Casimir bounds for a Heisenberg magnet on a graph of five sites and six bonds

Site i has spin sᵢ and spin vector Sᵢ (ħ = 1). Enclose the lowest eigenvalue E₀ of
  (a) H = 3S₁·S₂ + 2S₁·S₃ + 3S₂·S₃ + 3S₂·S₄ + 2S₃·S₄ + 2S₃·S₅, with spin 2 on sites 1, 4 and 5; 1 on sites 2 and 3
  (b) H = S₁·S₂ + S₁·S₃ + S₂·S₃ + S₂·S₄ + S₃·S₄ + S₃·S₅, with all spins 1/2
  (c) H = 2S₁·S₂ + 4S₁·S₃ + S₂·S₃ + 2S₂·S₄ + 4S₃·S₄ + 2S₃·S₅, with all spins 3/2

(a) Giving each term its own lowest eigenvalue, E₀ ≥ −42. Larger blocks can do better, and the addition of angular momenta solves some of them.

If the spins of two groups of sites add up to p ≥ q, the scalar product of their spin vectors is at least −q(p + 1). Allowing stars (a site with some of its neighbours), write H as the sum of the left sides in
  2S₂·(S₁ + S₄) ≥ −2·1·5 = −10
  S₂·(S₁ + S₃ + S₄) ≥ −1·6 = −6
  2S₃·(S₁ + S₂ + S₄ + S₅) ≥ −2·1·8 = −16
The shared terms add up: 2 + 1 = 3 for S₁·S₂, S₂·S₄; 1 + 2 = 3 for S₂·S₃. So E₀ ≥ −32.

Over all pairs of a group with total spin S, Σ Sᵢ·Sⱼ = [S(S+1) − Σ sᵢ(sᵢ+1)]/2. Allowing fully connected groups, write H as the sum of the left sides in
  (3/2)S₃·S₅ ≥ −(3/2)·1·3 = −9/2
  (3/2)S₂·(S₁ + S₄) ≥ −(3/2)·1·5 = −15/2
  (1/2)S₃·(S₁ + S₄ + S₅) ≥ −(1/2)·1·7 = −7/2
  (3/2)[S₁·S₂ + S₁·S₃ + S₂·S₃] ≥ (3/2)(0 − 6 − 2·2)/2 = −15/2
  (3/2)[S₂·S₃ + S₂·S₄ + S₃·S₄] ≥ (3/2)(0 − 2·2 − 6)/2 = −15/2
Here 3/2 + 1/2 = 2 for S₃·S₅; 3/2 + 3/2 = 3 for S₁·S₂, S₂·S₄, S₂·S₃; 1/2 + 3/2 = 2 for S₁·S₃, S₃·S₄. So E₀ ≥ −61/2 = −30.5. Allowing bipartite blocks (two groups with every bond between them) gains nothing.

For an upper bound, take the state with
  S₁ + S₄ + S₅ (spin 6) and S₂ + S₃ (spin 2) coupled to spin 4 up, with scalar product −14 and ⟨S₁ᶻ⟩ = ⟨S₄ᶻ⟩ = ⟨S₅ᶻ⟩ = 28/15, ⟨S₂ᶻ⟩ = ⟨S₃ᶻ⟩ = −4/5
In a group of sites at its largest spin p, Sᵢ acts as sᵢ/p times the group's spin, and an inner bond gives sᵢsⱼ. The moments follow from a rule: if spins p and q are coupled to total spin S with Sᶻ = S, the first has the mean z component [S(S+1) + p(p+1) − q(q+1)]/(2S + 2). This gives ⟨H⟩ = 3·(−7/3) + 2·(−7/3) + 3 + 3·(−7/3) + 2·(−7/3) + 2·(−7/3) = −25.

Hence −30.5 ≤ E₀ ≤ −25, a gap of 22% of the trial energy's depth below the spectrum's mean (at 0). Numerically (uncertified) E₀ ≈ −26.1206, so the lower bound has 80% of the slack.

(b) Term by term, E₀ ≥ −9/2.

Allowing stars, write H as the sum of the left sides in
  S₂·(S₁ + S₄) ≥ −(1/2)·2 = −1
  S₃·(S₁ + S₂ + S₄ + S₅) ≥ −(1/2)·3 = −3/2
So E₀ ≥ −5/2 = −2.5.

Allowing fully connected groups, write H as the sum of the left sides in
  (1/2)S₃·S₅ ≥ −(1/2)·(1/2)·(3/2) = −3/8
  (1/2)S₂·(S₁ + S₄) ≥ −(1/2)·(1/2)·2 = −1/2
  (1/2)S₃·(S₁ + S₄ + S₅) ≥ −(1/2)·(1/2)·(5/2) = −5/8
  (1/2)[S₁·S₂ + S₁·S₃ + S₂·S₃] ≥ (1/2)(3/4 − 3·(3/4))/2 = −3/8
  (1/2)[S₂·S₃ + S₂·S₄ + S₃·S₄] ≥ −3/8
Here 1/2 + 1/2 = 1 for S₃·S₅, S₁·S₂, S₂·S₄, S₁·S₃, S₃·S₄, S₂·S₃. So E₀ ≥ −9/4 = −2.25. Allowing bipartite blocks gains nothing.

For an upper bound, take 2a − 2b + c, where a = (1,2)(3,4), b = (2,4)(3,5), c = (1,4)(2,5) are products of singlets (↑↓ − ↓↑)/√2, with the free spin up. Between two of them, Sᵢ·Sⱼ is −3/4 or 3/4 times the overlap if their bonds link i to j in an odd or even number of steps, and otherwise 0. So
  ⟨a|H|a⟩ = (3/4)(−1 − 1) = −3/2
  ⟨a|b⟩ = −1/4, ⟨a|H|b⟩ = (−3/16)(−1 − 1 + 1 − 1 − 1 − 1) = 3/4
  ⟨a|c⟩ = −1/4, ⟨a|H|c⟩ = (−3/16)(−1 + 1 − 1 + 1 − 1 + 1) = 0
  ⟨b|H|b⟩ = (3/4)(−1 − 1) = −3/2
  ⟨b|c⟩ = 1/4, ⟨b|H|c⟩ = (3/16)(1 + 1 + 1 − 1 − 1 − 1) = 0
  ⟨c|H|c⟩ = (3/4)(0) = 0
and ⟨H⟩ = [4·(−3/2) − 8·(3/4) + 4·(−3/2)]/[4 − 8·(−1/4) + 4·(−1/4) + 4 − 4·(1/4) + 1] = −2.

Hence −2.25 ≤ E₀ ≤ −2, a gap of 13% of the trial energy's depth below the spectrum's mean (at 0). Numerically E₀ ≈ −2.0000, so the lower bound has all of the slack.

(c) Term by term, E₀ ≥ −225/4.

Allowing stars, write H as the sum of the left sides in
  2S₂·(S₁ + S₄) ≥ −2·(3/2)·4 = −12
  2S₃·(S₁ + S₄) ≥ −12
  S₃·(S₁ + S₄ + S₅) ≥ −(3/2)·(11/2) = −33/4
  S₃·(S₁ + S₂ + S₄ + S₅) ≥ −(3/2)·7 = −21/2
Here 2 + 1 + 1 = 4 for S₁·S₃, S₃·S₄; 1 + 1 = 2 for S₃·S₅. So E₀ ≥ −171/4 = −42.75.

Allowing fully connected groups, write H as the sum of the left sides in
  S₁·(S₂ + S₃) ≥ −(3/2)·4 = −6
  2S₃·(S₁ + S₄ + S₅) ≥ −2·(3/2)·(11/2) = −33/2
  2S₄·(S₂ + S₃) ≥ −12
  S₁·S₂ + S₁·S₃ + S₂·S₃ ≥ (3/4 − 3·(15/4))/2 = −21/4
Here 1 + 1 = 2 for S₁·S₂; 1 + 2 + 1 = 4 for S₁·S₃; 2 + 2 = 4 for S₃·S₄. So E₀ ≥ −159/4 = −39.75. Allowing bipartite blocks gains nothing.

For an upper bound, take the state with
  S₁ + S₄ + S₅ (spin 9/2) and S₂ + S₃ (spin 3) coupled to spin 3/2 up, with scalar product −33/2 and ⟨S₁ᶻ⟩ = ⟨S₄ᶻ⟩ = ⟨S₅ᶻ⟩ = 11/10, ⟨S₂ᶻ⟩ = ⟨S₃ᶻ⟩ = −9/10
This gives ⟨H⟩ = 2·(−11/4) + 4·(−11/4) + 9/4 + 2·(−11/4) + 4·(−11/4) + 2·(−11/4) = −145/4 = −36.25.

Hence −39.75 ≤ E₀ ≤ −36.25, a gap of 9.7% of the trial energy's depth below the spectrum's mean (at 0). Numerically E₀ ≈ −36.9389, so the lower bound has 80% of the slack.